Choosing moments to bound the energy of an 11-site piece of the triangular lattice in the attractive Hubbard model

The sites, with one orbital each, lie on a triangular grid:

 1   2   3
   4   5   6   7
     8       9
  10  11

The 17 nearest-neighbour bonds are 1–2–3, 4–5–6–7, 10–11, 1–4, 2–4, 2–5, 3–5, 3–6, 4–8, 5–8, 6–9, 7–9, 8–10 and 8–11. The Hamiltonian is H = −t Σ hᵢⱼ + U Σ nᵢ↑nᵢ↓, where hᵢⱼ = Σσ (c†ᵢσ cⱼσ + h.c.) hops along a bond. Here t = 1 and U = −4, so energies are in units of t.

E₀ is the lowest energy of this finite lattice model with 11 electrons. Which of 10 families of constraints raise a lower bound on it most cheaply?

Bounds are rounded outwards (lower ones down, upper ones up), and in the table of candidates, shares between 1.5% and 2% are rounded down. Unless stated otherwise, gaps and percentages come from the printed numbers.

The one-electron levels are −3.577, −2.195, −1.807, −0.732, 0, 1 (three times), 1.522, 1.681 and 2.108, so 11 free electrons leave an open shell, with one in the three orbitals at 1, at a total of −15.62. With the interaction, the best determinant found gives E₀ ≤ −27.814, and a Lanczos vector of spin 1/2 over 213,444 determinants gives E₀ ≤ −29.276. Their difference, 1.462, serves as the correlation energy.

A ground state chosen with total Sᶻ = ½ makes the matrix ⟨A†B⟩ positive semidefinite for A, B in any list of operators, and has ⟨A†(Σnᵢ − 11)⟩ = ⟨A†(Sᶻ − ½)⟩ = 0, so the least ⟨H⟩ under these conditions is a lower bound. The first list has 1, cᵢσ, nᵢ, nᵢ↑nᵢ↓, cᵢ↑cᵢ↓, the spins Sᵢ and their adjoints. Averaging over the four permutations of the sites that preserve H leaves 515 unknown moments, and the bound is −35.622, which up to rounding is the free value plus U for five pairs. No state has the optimal moments found. They make site 8 empty, single and double with probabilities p₀ = 0.509, p₁ = 0.000 and p₂ = 0.491, for which Cauchy–Schwarz limits √(⟨h₄₈⟩² + ⟨h₅₈⟩² + ⟨h₈,₁₀⟩² + ⟨h₈,₁₁⟩²) to √(8p₁)(√p₀ + √p₂) = 0.00, yet they have √(1.074² + 1.024² + 0.744² + 0.744²) = 1.82.

At site 3 the equations of motion are
  [c₃↑, H] = −c₂↑ − c₅↑ − c₆↑ − 4n₃↓c₃↑,
  [n₃↓c₃↑, H] = −4n₃↓c₃↑ − (n₃↓c₂↑ − S⁻₃c₂↓ + c†₂↓c₃↑c₃↓) − (n₃↓c₅↑ − S⁻₃c₅↓ + c†₅↓c₃↑c₃↓) − (n₃↓c₆↑ − S⁻₃c₆↓ + c†₆↓c₃↑c₃↓).
They suggest some of these 10 candidates, each taken together with adjoints, spin-rotated images and i ↔ j:
- Hubbard operators: nᵢ↓cᵢ↑ on the 11 sites
- singlet pairs: cᵢ↑cⱼ↓ − cᵢ↓cⱼ↑ on the 17 bonds
- triplet pairs: cᵢ↑cⱼ↑ on the 17 bonds
- spin-dressed electrons: Sᶻᵢcⱼ↑ + S⁻ᵢcⱼ↓ on the 17 bonds
- pair-dressed holes: c†ⱼ↓cᵢ↑cᵢ↓ on the 17 bonds
- electron triples: cᵢ↑cᵢ↓cⱼ↑ on the 17 bonds
- spin twists: Sᵢ×Sⱼ on the 17 bonds
- distant pair dressings: c†ₖ↓cᵢ↑cᵢ↓ on the 17 pairs i, k two bonds apart
- two-site density matrices: ρ ⪰ 0 on the 17 bonds
- three-site density matrices: ρ ⪰ 0 on the 28 connected triples

Each round tries every candidate left. The table gives the share of the remaining gap that it closes, and in brackets the moments that it adds. Of those that close at least 2% and a third of the round's largest share, the best per added moment is kept. A row ends when its family is kept, and too large means over 3500 moments. Nothing tried in round 5 reaches 2%, so we stop there. Figures for sets whose bounds aren't printed use unrounded values.

candidate | round 1 | round 2 | round 3 | round 4 | round 5
Hubbard operators | 75% (224) | 66% (138)
singlet pairs | 0% (244) | 11% (216) | 1% (216) | 1.5% (163) | 0% (163)
triplet pairs | 0% (367) | 6% (339) | 1.9% (339) | 3% (288) | 0.1% (288)
spin-dressed electrons | 49% (1240) | 21% (1154) | 15% (1522) | too large | too large
pair-dressed holes | 0% (1072) | 19% (1016) | 16% (1420)
electron triples | 0% (986) | 5% (926) | <0.1% (926) | 25% (502)
spin twists | 0% (276) | 1.9% (276) | 0.1% (276) | 0.1% (276) | <0.1% (276)
distant pair dressings | 0% (984) | 2% (984) | 6% (1312) | too large | too large
two-site density matrices | 36% (86)
three-site density matrices | too large | too large | too large | too large | too large

round | added | moments | largest block | seconds for the kept set | E₀ ≥ | gap/correlation energy
1 | two-site density matrices | 601 | 26 | 0.6 | −33.341 | 278%
2 | Hubbard operators | 739 | 26 | 0.8 | −30.651 | 94%
3 | pair-dressed holes | 2159 | 46 | 3.7 | −30.428 | 79%
4 | electron triples | 2661 | 46 | 7.1 | −30.145 | 59%

The pair-dressed holes work together with the two-site density matrices: they raise the bound by under 0.001 in round 1, but by 0.792 in round 2. Once the Hubbard operators are in, the gain from spin-dressed electrons falls from 0.858 to 0.207. Leaving one family out of the final set multiplies its gap by 1.01 (two-site density matrices), 3.7 (Hubbard operators), 1.58 (pair-dressed holes) and 1.33 (electron triples).

Here are some uncertified moments of the optima found, beside the symmetry-averaged trial state's.

moment | round 1 | round 2 | round 4 | trial state
⟨n₁⟩ | 1.159 | 1.300 | 1.308 | 1.657
⟨n₂⟩ | 0.894 | 0.935 | 0.885 | 0.979
⟨n₃⟩ | 0.987 | 1.114 | 1.099 | 1.047
⟨n₄⟩ | 0.953 | 0.948 | 0.928 | 0.921
⟨n₅⟩ | 0.862 | 0.882 | 0.862 | 0.798
⟨n₁↑n₁↓⟩ | 0.505 | 0.569 | 0.559 | 0.727
⟨n₂↑n₂↓⟩ | 0.365 | 0.347 | 0.314 | 0.311
⟨n₃↑n₃↓⟩ | 0.431 | 0.445 | 0.423 | 0.374
⟨n₄↑n₄↓⟩ | 0.394 | 0.342 | 0.325 | 0.310
⟨n₅↑n₅↓⟩ | 0.357 | 0.304 | 0.281 | 0.236
⟨h₁₂⟩ | 1.029 | 0.845 | 0.853 | 0.617
⟨h₁₄⟩ | 0.958 | 0.834 | 0.773 | 0.569
⟨h₂₃⟩ | 1.056 | 0.859 | 0.866 | 0.944
⟨h₂₄⟩ | 0.645 | 0.618 | 0.629 | 0.649
⟨h₂₅⟩ | 0.595 | 0.524 | 0.541 | 0.487

The mean occupations per one-electron orbital, each rounded on its own, are:

level | round 1 | round 2 | round 4 | trial state
−3.577 | 1.998 | 1.974 | 1.939 | 1.926
−2.195 | 1.996 | 1.921 | 1.886 | 1.865
−1.807 | 1.991 | 1.876 | 1.870 | 1.846
−0.732 | 1.972 | 1.777 | 1.780 | 1.777
0.000 | 1.668 | 1.424 | 1.466 | 1.620
1.000 | 0.446 | 0.488 | 0.512 | 0.492
1.522 | 0.010 | 0.287 | 0.240 | 0.158
1.681 | 0.006 | 0.214 | 0.190 | 0.215
2.108 | 0.022 | 0.065 | 0.092 | 0.118

With the multipliers checked in interval arithmetic, the families kept give −30.145 ≤ E₀ ≤ −29.276. For other values of U, here is the bracket with the first list and Hubbard operators, and the share of it that one more family closes. Families that would need 1800 moments or more in the original model are left out.

U | −8 | −2 | 1 | 2 | 4 | 8 | 16
E₀ ≤ | −46.688 | −21.819 | −13.093 | −10.899 | −7.479 | −4.074 | −2.123
E₀ ≥ | −48.860 | −22.619 | −13.394 | −11.766 | −9.320 | −6.372 | −3.735
singlet pairs | 0% | 0% | 2% | 8% | 8% | 8% | 6%
triplet pairs | 0% | 0% | 0% | 0% | 0% | 0% | 0%
electron triples | 0% | 0% | 0% | 0% | 0% | 0% | 0%
spin twists | 0% | 0% | 0% | 0% | 0% | 0% | 0%
two-site density matrices | 14% | 19% | 14% | 15% | 11% | 9% | 8%